Exactly solvable pieces for the spin-2 Heisenberg model on the J₁–J₂–J₃ triangular lattice, J = (1, 1/2, 1/2)

Spins 2 sit on the infinite J₁–J₂–J₃ triangular lattice. Its 2D cell has one site (A), and A(1,0) is A shifted by (1,0) cells. Each cell's nine bonds form three symmetry classes:
class 1, J₁ = 1: A–A(1,0), A–A(0,1), A–A(1,−1) (first neighbours, making a connected net)
class 2, J₂ = 1/2: A–A(1,1), A–A(2,−1), A–A(1,−2) (second neighbours, making separate nets)
class 3, J₃ = 1/2: A–A(2,0), A–A(0,2), A–A(2,−2) (third neighbours, making separate nets)
H = Σ J Sᵢ·Sⱼ counts each bond once, with ħ = 1. Bound the ground-state energy per site, e.

Decimal bounds are rounded outwards (lower ones down, upper ones up). Gaps and percentages come from the printed numbers.

Let cₖ be the mean of ⟨S·S⟩ over class k. The classes have 3, 3 and 3 bonds per site, so e = 3c₁ + (3/2)c₂ + (3/2)c₃. An operator inequality on a small piece, averaged over its symmetry copies, constrains c₁, c₂ and c₃ in any state. Minimizing e under such constraints gives a lower bound. A piece's sites are numbered as listed, and a sum of spins shares its letter with its quantum number.

Single bonds allow −6 ≤ c₁, c₂, c₃ ≤ 4, so e ≥ −36, with the optimum c = (−6, −6, −6).

Stars.
(a) On the twelve-arm star {A, A(1,0), A(−1,0), A(0,1), A(0,−1), A(2,0), A(−2,0), A(1,−1), A(−1,1), A(0,2), A(0,−2), A(2,−2), A(−2,2)}, K = S₂+…+S₁₃ and T = S₁+K give S₁·K = (1/2)T(T+1) − (1/2)K(K+1) − 3, with minimum −50 at (K, T) = (24, 22) (next −48 at (23, 21), then −46 at (22, 20)). Its six class-1 and six class-3 bonds give 6c₁ + 6c₃ ≥ −50, which the last optimum's −72 violates.
(b) The twelve-arm star {A, A(1,0), A(−1,0), A(0,1), A(0,−1), A(1,1), A(1,−1), A(−1,1), A(−1,−1), A(2,−1), A(−2,1), A(1,−2), A(−1,2)} has the levels of (a). Its six class-1 and six class-2 bonds give 6c₁ + 6c₂ ≥ −50, which the last optimum's −72 violates.
By (a) and (b), e = (1/4)(6c₁ + 6c₃) + (1/4)(6c₁ + 6c₂) ≥ −25/2 − 25/2 = −25, now at c = (−13/3, −4, −4).

Simplices.
(c) On the triangle {A, A(2,0), A(0,2)}, T = S₁+S₂+S₃ gives S₁·S₂ + S₁·S₃ + S₂·S₃ = (1/2)T(T+1) − 9, with minimum −9 at T = 0 (next −8 at 1, then −6 at 2). Its three bonds of class 3 give 3c₃ ≥ −9, which the last optimum's −12 violates.
(d) On the 7-site simplex {A, A(1,0), A(−1,0), A(0,1), A(0,−1), A(1,−1), A(−1,1)}, T = S₁+…+S₇ gives (the sum of all pairs' products among S₁, S₂, S₃, S₄, S₅, S₆, S₇) = (1/2)T(T+1) − 21, with minimum −21 at T = 0 (next −20 at 1, then −18 at 2). Its twelve class-1, six class-2 and three class-3 bonds give 12c₁ + 6c₂ + 3c₃ ≥ −21, which the last optimum's −88 violates.
By (c) and (d), e = (1/4)(3c₃) + (1/4)(12c₁ + 6c₂ + 3c₃) ≥ −9/4 − 21/4 = −15/2, now at c = (−1, 0, −3).

Complete multipartite pieces gain nothing, as c = (−1, 0, −3) still satisfies all 82 inequalities kept for these pieces, which aren't listed here.

Pieces with weighted inner bonds.
(e) On the 6-site simplex {A, A(1,0), A(0,1), A(1,1), A(1,−1), A(−1,1)}, K = S₁+S₂+S₃, L = S₄+S₅+S₆ and T = K+L give 3K·L + 7(S₄·S₅ + S₄·S₆ + S₅·S₆) + S₁·S₂ + S₁·S₃ + S₂·S₃ = (3/2)T(T+1) + 2L(L+1) − K(K+1) − 72, with minimum −72 at (K, L, T) = (0, 0, 0), (5, 2, 3), (6, 2, 4) and (6, 3, 3) (next −71). Its nine class-1, three class-2 and three class-3 bonds, counted with their weights, give 21c₁ + 9c₂ + 21c₃ ≥ −72, which the last optimum's −84 violates.
(f) On the 7-site simplex {A, A(1,0), A(−1,0), A(0,1), A(0,−1), A(1,−1), A(−1,1)}, K = S₂+…+S₇ and T = S₁+K give 2S₁·K + 3(the sum of all pairs' products among S₂, S₃, S₄, S₅, S₆, S₇) = T(T+1) + (1/2)K(K+1) − 60, with minimum −57 at (K, T) = (1, 1) and (2, 0) (next −55 at (2, 1), then −54 at (0, 2)). Its twelve class-1, six class-2 and three class-3 bonds, counted with their weights, give 30c₁ + 18c₂ + 9c₃ ≥ −57, which the last optimum's −57 just meets.
(g) On the 8-site piece {A(−1,3), A, A(1,0), A(0,1), A(1,1), A(−1,1), A(0,2), A(−1,2)}, K = S₂+S₃, L = S₁+K, M = S₄+…+S₈ and T = L+M give 2L·M + 3(the sum of all pairs' products among S₄, S₅, S₆, S₇, S₈) + 2S₂·S₃ = T(T+1) + (1/2)M(M+1) − L(L+1) + K(K+1) − 57, with minimum −63 at (K, L, M, T) = (2, 4, 3, 1), (3, 5, 3, 2), (3, 5, 4, 1) and (4, 6, 4, 2) (next −62). Its 14 class-1, seven class-2 and five class-3 bonds, counted with their weights, give 35c₁ + 16c₂ + 11c₃ ≥ −63, which the last optimum's −68 violates.
By (e), (f) and (g), e = (19/478)(21c₁ + 9c₂ + 21c₃) + (17/478)(30c₁ + 18c₂ + 9c₃) + (15/478)(35c₁ + 16c₂ + 11c₃) ≥ −684/239 − 969/478 − 945/478 = −1641/239, now at c = (−146/239, −225/239, −577/239).

Trial states give upper bounds.
Point the spins in a plane, and turn them by 150° and 75° per cell along the two axes. Then c₁ = (8/3)cos 75° + (4/3)cos 150°, c₂ = (4/3)cos 0° + (8/3)cos 135° and c₃ = (4/3)cos 60° + (8/3)cos 150°, so e ≤ −4.6860.
Or isolate the tetrahedron {A, A(1,0), A(0,1), A(1,−1)}, repeated by (2,−2) and (1,1). Rotation-averaged ground states make all other bonds vanish. On {A, A(1,0), A(0,1), A(1,−1)}, K = S₃+S₄ and T = S₁+S₂+K give S₁·S₂ + S₁·K + S₂·K + (1/2)S₃·S₄ = (1/2)T(T+1) − (1/4)K(K+1) − 9, with minimum −14 at (K, T) = (4, 0). So e ≤ (−14)/4 = −7/2 = −3.5.

Each row keeps the pieces above it, except in the last column. Gaps run from the exact fractions above to the −4.6860 of the coplanar state, relative to its magnitude.
pieces added | inequalities kept for these pieces (the strongest for each left side) | e ≥ | gap | e ≥ from these and single bonds
single bonds | 6 | −36.0000 | 668% | −36.0000
stars | 7 | −25.0000 | 434% | −25.0000
simplices | 19 | −7.5000 | 60% | −7.5000
complete multipartite pieces | 82 | −7.5000 | 60% | −8.3889
pieces with weighted inner bonds | 25220 | −6.8662 | 47% | −6.8662
The last column also rests on:
  4c₁ + 3c₂ + 6c₃ ≥ −26, from equal weights on the complete multipartite graph of 1 + 1 + 2 + 2 sites {A, A(1,−2), A(1,0), A(0,−2), A(−1,0), A(2,−2)}
  13c₁ + 7c₂ + 6c₃ ≥ −32, from equal weights on the complete multipartite graph of 1 + 1 + 1 + 1 + 2 + 2 sites {A, A(1,0), A(0,1), A(−1,1), A(−1,0), A(1,1), A(1,−1), A(−1,2)}
  for complete multipartite pieces, e = (5/36)(−c₂) + (1/36)(4c₁ + 3c₂ + 6c₃) + (2/9)(13c₁ + 7c₂ + 6c₃) ≥ −5/9 − 13/18 − 64/9 = −151/18
Of the inequalities kept in all rows together, 25319 aren't printed above, as no bound in the table needs them.

So −6.8662 ≤ e ≤ −4.6860. The coplanar state, with c ≈ (−0.4645, −0.5523, −1.6427), leaves slack 22.7781 in (e), 18.3393 in (f) and 19.8360 in (g). Multiplied by 19/478, 17/478 and 15/478, that is 41.5%, 29.9% and 28.6% of the gap of 2.1802. With e ≤ −4.6860, single bonds and the lettered inequalities force −3.742 ≤ c₁ ≤ 2.938; −3.000 ≤ c₃ ≤ 0.752.